Quantum bond vibrations in a C₂₁H₁₅ skeleton with two six-membered rings, one seven-membered ring and one eight-membered ring

In a Su–Schrieffer–Heeger model without Coulomb terms, 21 π electrons in all, each of spin ½, move on 21 carbon atoms, bonded along 1–2–3–4–5–6–7–1, 5–13–12–11–10–9–8–6, 10–17–16–15–14–11, 15–21–20–19–18–16. The one-electron matrix h has −t on each of the 24 bonds, and each t is the coordinate of its own untruncated oscillator, with the potential (t − 1)²/κ and the quantum ω. In units of an unstrained bond's hopping, κ = 0.8 and ω = 0.1. Enclose the ground energy E, counted from the free oscillators' zero-point energy.

Bounds are rounded outwards (lower ones down, upper ones up), and both terms of a bond's energy are rounded so as to lower it. The tables' gaps come from the printed numbers.

At t = 1, det(x + h) = (x³ − 3x − 1)(x⁸ − 4x⁷ − 2x⁶ + 22x⁵ − 10x⁴ − 32x³ + 20x² + 12x − 6)(x¹⁰ + 4x⁹ − 3x⁸ − 25x⁷ − 4x⁶ + 54x⁵ + 18x⁴ − 46x³ − 14x² + 12x + 2). The occupied Hückel levels are −2.423, −2.224, −1.879, −1.612, −1.513, −1.323, −1.178, −1.087, −0.590, −0.407, 0.153, the last singly, which before rounding give −28.318. A Lewis structure that doubles 1–7, 3–4, 5–6, 8–9, 10–17, 11–14, 12–13, 15–21, 16–18, 19–20, at t = 1.8, gives E ≤ −10·2.8 = −28.

At any geometry the electrons' energy is at least −tr|X|, with X = h − μ, and tr|X| ≤ tr(A + XA⁻¹X)/2 for every matrix A > 0. That is quadratic in the t's, so H lies above a set of softened harmonic oscillators. For μ = 0 and a diagonal A, each atom adds −A/2. A bond gains −ct², with c the mean of 1/A on its two atoms, and its ground energy is −c/(1 − κc) + (ω/2)(√(1 − κc) − 1).
A = 2.3, as in McClelland's bound, gives E ≥ −21·1.15 − 24(0.6667 + 0.0097) = −40.3836. Better, take A = 2.2 on the 15 atoms with two bonds and 2.6 on the six atoms with three bonds:
nine bonds of type 2–2: c = 5/11, 1 − κc = 7/11, energy −0.7143 − 0.0102
twelve bonds of type 2–3: c = 60/143, 1 − κc = 95/143, energy −0.6316 − 0.0093
three bonds of type 3–3: c = 5/13, 1 − κc = 9/13, energy −0.5556 − 0.0084
So E ≥ −(15·2.2 + 6·2.6)/2 − 9·0.7245 − 12·0.6409 − 3·0.564 = −40.2033.

From above, relaxing the bonds to t = 1 + κp, with p the bond order, moves the levels to −3.52, −3.23, −2.76, −2.44, −2.23, −1.99, −1.69, −1.66, −0.97, −0.71, 0.27, at an elastic cost of 6.910. From the unrounded levels, that determinant gives E ≤ −35.183, and mixing in states with one phonon and one electron–hole pair gives E ≤ −35.278 (60 ms). The tables give upper minus lower bound relative to the upper bound's gain over Hückel, here 6.960. The choice A = |X|, with μ at the Fermi level, makes the inequality exact at one geometry, but here μ lies on the half-filled level, so |X| is singular. The first two rows are worked above, and the last bound is a separate certificate with a full matrix A.
A | E ≥ | gap
a number | −40.3836 | 73%
by number of bonds | −40.2033 | 71%
optimized (60 ms) | −35.822 | 7.8%

The optimized A leaves frequencies of 0.24 to 0.83 times ω. Against the determinant it loses 0.639, 31% of that in the potential's minimum and 69% in zero-point energy, while the phonon admixture gains 0.095. Uncertified:
bonds | relaxed t | mean t in the lower bound
1–2, 2–3 | 1.51 | 1.50
1–7, 3–4 | 1.49 | 1.50
4–5, 6–7 | 1.53 | 1.49
5–6 | 1.29 | 1.34
5–13, 6–8 | 1.39 | 1.37
8–9, 12–13 | 1.62 | 1.62
9–10, 11–12 | 1.35 | 1.33
10–11 | 1.36 | 1.36
10–17, 11–14 | 1.54 | 1.54
14–15, 16–17 | 1.45 | 1.44
15–16 | 1.41 | 1.41
15–21, 16–18 | 1.42 | 1.43
18–19, 20–21 | 1.60 | 1.59
19–20 | 1.45 | 1.45

one change | range of relaxed t | E ≥, optimized A | E ≤ | gap
ω = 0.03 | as above | −35.496 | −35.214 | 4.1%
ω = 0.3 | as above | −36.618 | −35.432 | 17%
ω = 0.5 | as above | −37.324 | −35.558 | 24%
ω = 1 | as above | −38.921 | −35.805 | 42%
κ = 0.1 | 1.04 to 1.07 | −29.307 | −29.188 | 14%
κ = 0.2 | 1.08 to 1.15 | −30.250 | −30.058 | 11%
κ = 0.3 | 1.12 to 1.22 | −31.185 | −30.928 | 9.8%
κ = 1.2 | 1.43 to 2.02 | −39.550 | −38.774 | 7.4%
κ = 1.5 | 1.48 to 2.34 | −42.375 | −41.424 | 7.3%